Handy–Bessis bounds for the well x⁶ + 0.5x⁵ + 0.5x⁴ + 5x³

A particle on the whole line has H = p² + V, with V = x⁶ + 0.5x⁵ + 0.5x⁴ + 5x³ and ħ = 2m = 1. Bound the lowest level, E₀.

Bounds, including derived ones, are rounded outwards (lower ones down, upper ones up). Widths come from the printed numbers.

The lowest state has no node, so μₜ = ∫xᵗψ dx are the moments of a positive measure. For a test function h, (H − E)h = R with
  R = −h″ + (x⁶ + 0.5x⁵ + 0.5x⁴ + 5x³ − E)h.
At E = E₀, ∫Rψ dx = 0. Taking h = xᵗ gives
  μₜ₊₆ + 0.5μₜ₊₅ + 0.5μₜ₊₄ + 5μₜ₊₃ − Eμₜ − t(t − 1)μₜ₋₂ = 0
With μ₀ = 1, in terms of E, μ₁, μ₂, μ₃, μ₄ and μ₅,
  μ₆ = E − 5μ₃ − 0.5μ₄ − 0.5μ₅
  μ₇ = −0.5E + Eμ₁ + 2.5μ₃ − 4.75μ₄ − 0.25μ₅
  μ₈ = 2 − 0.25E − 0.5Eμ₁ + Eμ₂ + 1.25μ₃ + 2.625μ₄ − 4.625μ₅
  μ₉ = (−16 − 74E + 96μ₁ − 4Eμ₁ − 8Eμ₂ + 370μ₃ + 16Eμ₃ + 57μ₄ + 79μ₅)/16

Their Hankel matrix must be positive. For instance,
  μ₄μ₆ − μ₅² = Eμ₄ − 5μ₃μ₄ − 0.5μ₄² − 0.5μ₄μ₅ − μ₅² ≥ 0
Where that fails, some h has R > 0, which the integral above forbids at E₀. At E = −4,
  h = x⁶ + 2x⁵ − 4x⁴ − 5x³ + 10x² + 11x + 9.3
  h″ = 30x⁴ + 40x³ − 48x² − 30x + 20
  R = x¹² + 2.5x¹¹ − 2.5x¹⁰ − x⁹ + 15.5x⁸ − 6.5x⁷ − 1.2x⁶ + 68.15x⁵ + 13.65x⁴ − 13.5x³ + 88x² + 74x + 17.2
R is positive, with minimum 0.89 at x ≈ −1.36. As h > 0 too, the local energy E + R/h exceeds E, and E₀ > −4 (Barta).
At E = 0,
  h = x⁸ + 3x⁷ − 5x⁶ − 10x⁵ + 24x⁴ − 40x² + 46x − 8
  h″ = 56x⁶ + 126x⁵ − 150x⁴ − 200x³ + 288x² − 80
  R = x¹⁴ + 3.5x¹³ − 3x¹² − 6x¹¹ + 31.5x¹⁰ − 18x⁹ − 78x⁸ + 146x⁷ − 61x⁶ − 307x⁵ + 376x⁴ + 160x³ − 288x² + 80
R is positive, with minimum 3.4 at x ≈ −0.673. Here h changes sign at x ≈ −2.05 and 0.212. Kept only where h < 0, so that hR < 0, the test function is a trial state of energy below E, so E₀ < 0.
The table has the best bounds found as more moments are used, each with an exactly checked h. Diagonalization guides the search for E. The interval's width is relative to the first excitation energy, E₁ − E₀ ≈ 4.52.

moments up to | matrix size | E₀ | width | seconds
x⁶ | 4 | ≥ −7.1 | — | 0.02
x⁸ | 5 | ≥ −7.1 | — | 0.03
x¹⁰ | 6 | ≥ −5.2 | — | 0.03
x¹² | 7 | [−3.6, 1.1] | 1.0 | 0.05
x¹⁴ | 8 | [−3.6, −0.8] | 0.62 | 0.06
x¹⁶ | 9 | [−3.0, −1.6] | 0.31 | 0.07
x²⁰ | 11 | [−2.42, −2.12] | 0.066 | 0.1
x²⁴ | 13 | [−2.268, −2.210] | 0.013 | 0.1
x²⁸ | 15 | [−2.259, −2.2480] | 0.0024 | 0.2
x³² | 17 | [−2.2527, −2.2508] | 4.2×10⁻⁴ | 0.3
x⁴⁰ | 21 | [−2.251673, −2.251624] | 1.1×10⁻⁵ | 0.5

Any positive factor may multiply both the measure and the test function, which changes the recursion. With moments up to x²⁰, and factors scaled to the diagonalized state's size:

factor | E₀ | width
exp(−0.07x²) | [−2.39, −2.11] | 0.062
exp(−0.2x²) | [−2.34, −2.09] | 0.055
exp(−0.4x²) | [−2.31, −2.10] | 0.046
exp(−0.02x⁴) | [−2.34, −2.15] | 0.042
exp(−0.05x⁴) | [−2.276, −2.18] | 0.021
exp(−0.1x⁴) | [−2.259, −2.236] | 0.0051

With the factor exp(−0.1x⁴),
  R = −h″ + 0.8x³h′ + (0.84x⁶ + 0.5x⁵ + 0.5x⁴ + 5x³ + 1.2x² − E)h
  0.84μₜ₊₆ + 0.5μₜ₊₅ + 0.5μₜ₊₄ + 5μₜ₊₃ + 0.4(2t + 3)μₜ₊₂ − Eμₜ − t(t − 1)μₜ₋₂ = 0
At E = −3.3,
  h = x⁶ + 4x⁵ − 8x³ + 5x² + 7
  h′ = 6x⁵ + 20x⁴ − 24x² + 10x
  h″ = 30x⁴ + 80x³ − 48x + 10
  R = 0.84x¹² + 3.86x¹¹ + 2.5x¹⁰ + 0.28x⁹ + 26.2x⁸ + 19.3x⁷ − 28.32x⁶ + 12.9x⁵ − 12.5x⁴ − 71.4x³ + 24.9x² + 48x + 13.1
R is positive, with minimum 1.0 at x ≈ −1.41. Also h > 0, so E₀ > −3.3.
At E = −1,
  h = x⁶ + 10x⁴ + 10x³ − 26x² + 30x + 2
  h′ = 6x⁵ + 40x³ + 30x² − 52x + 30
  h″ = 30x⁴ + 120x² + 60x − 52
  R = 0.84x¹² + 0.5x¹¹ + 8.9x¹⁰ + 18.4x⁹ − 5.84x⁸ + 67.2x⁷ + 98.68x⁶ − 78x⁵ + 58.2x⁴ + 80x³ − 143.6x² − 30x + 54
R is positive, with minimum 3.2 at x ≈ −0.843. Here h changes sign at x ≈ −2.06 and −0.0631, so E₀ < −1.

moments up to | E₀ with this factor | width | seconds
x⁶ | ≥ −6.0 | — | 0.03
x⁸ | [−4.2, 6.1] | 2.3 | 0.05
x¹⁰ | [−4.2, −0.8] | 0.75 | 0.05
x¹² | [−3.0, −1.4] | 0.35 | 0.05
x¹⁴ | [−2.37, −1.76] | 0.13 | 0.06
x¹⁶ | [−2.36, −2.15] | 0.046 | 0.08
x²⁰ | [−2.259, −2.236] | 0.0051 | 0.1
x²⁴ | [−2.2533, −2.25123] | 4.6×10⁻⁴ | 0.2
x²⁸ | [−2.251674, −2.25149] | 4.1×10⁻⁵ | 0.2
x³² | [−2.251650, −2.2516349] | 3.3×10⁻⁶ | 0.3
x⁴⁰ | [−2.25163922, −2.25163912] | 2.2×10⁻⁸ | 0.6

Let E* be the lowest level for V = x⁶ + 0.5x⁵ + 0.5x⁴ + 2.5x³. With test functions exp(−0.1x⁴) h,
  R = −h″ + 0.8x³h′ + (0.84x⁶ + 0.5x⁵ + 0.5x⁴ + 2.5x³ + 1.2x² − E)h
  0.84μₜ₊₆ + 0.5μₜ₊₅ + 0.5μₜ₊₄ + 2.5μₜ₊₃ + 0.4(2t + 3)μₜ₊₂ − Eμₜ − t(t − 1)μₜ₋₂ = 0
  μ₆ = (50E − 60μ₂ − 125μ₃ − 25μ₄ − 25μ₅)/42
  μ₇ = (−1250E + 2100Eμ₁ + 1500μ₂ − 1075μ₃ − 4625μ₄ − 425μ₅)/1764
  μ₈ = (176400 − 21250E − 52500Eμ₁ + 25500μ₂ + 88200Eμ₂ + 158125μ₃ − 105085μ₄ − 183625μ₅)/74088
At E = −0.6,
  h = 1
  h′ = 0
  h″ = 0
  R = 0.84x⁶ + 0.5x⁵ + 0.5x⁴ + 2.5x³ + 1.2x² + 0.6
R is positive, with minimum 0.12 at x ≈ −1.05. Also h > 0, so E* > −0.6.
At E = 1,
  h = x⁴ − 10x³ + 19x² + 50x − 58
  h′ = 4x³ − 30x² + 38x + 50
  h″ = 12x² − 60x + 38
  R = 0.84x¹⁰ − 7.9x⁹ + 11.46x⁸ + 49x⁷ − 34.82x⁶ + 7.5x⁵ + 148.2x⁴ − 35x³ − 100.6x² + 10x + 20
R is positive, with minimum 1.2 at x ≈ −0.593. Here h changes sign at x ≈ −1.92 and 0.968, so E* < 1.
Moments up to x⁴⁰ put E* in [0.63307347, 0.63307349], and E* − E₀ in [2.88471259, 2.88471271].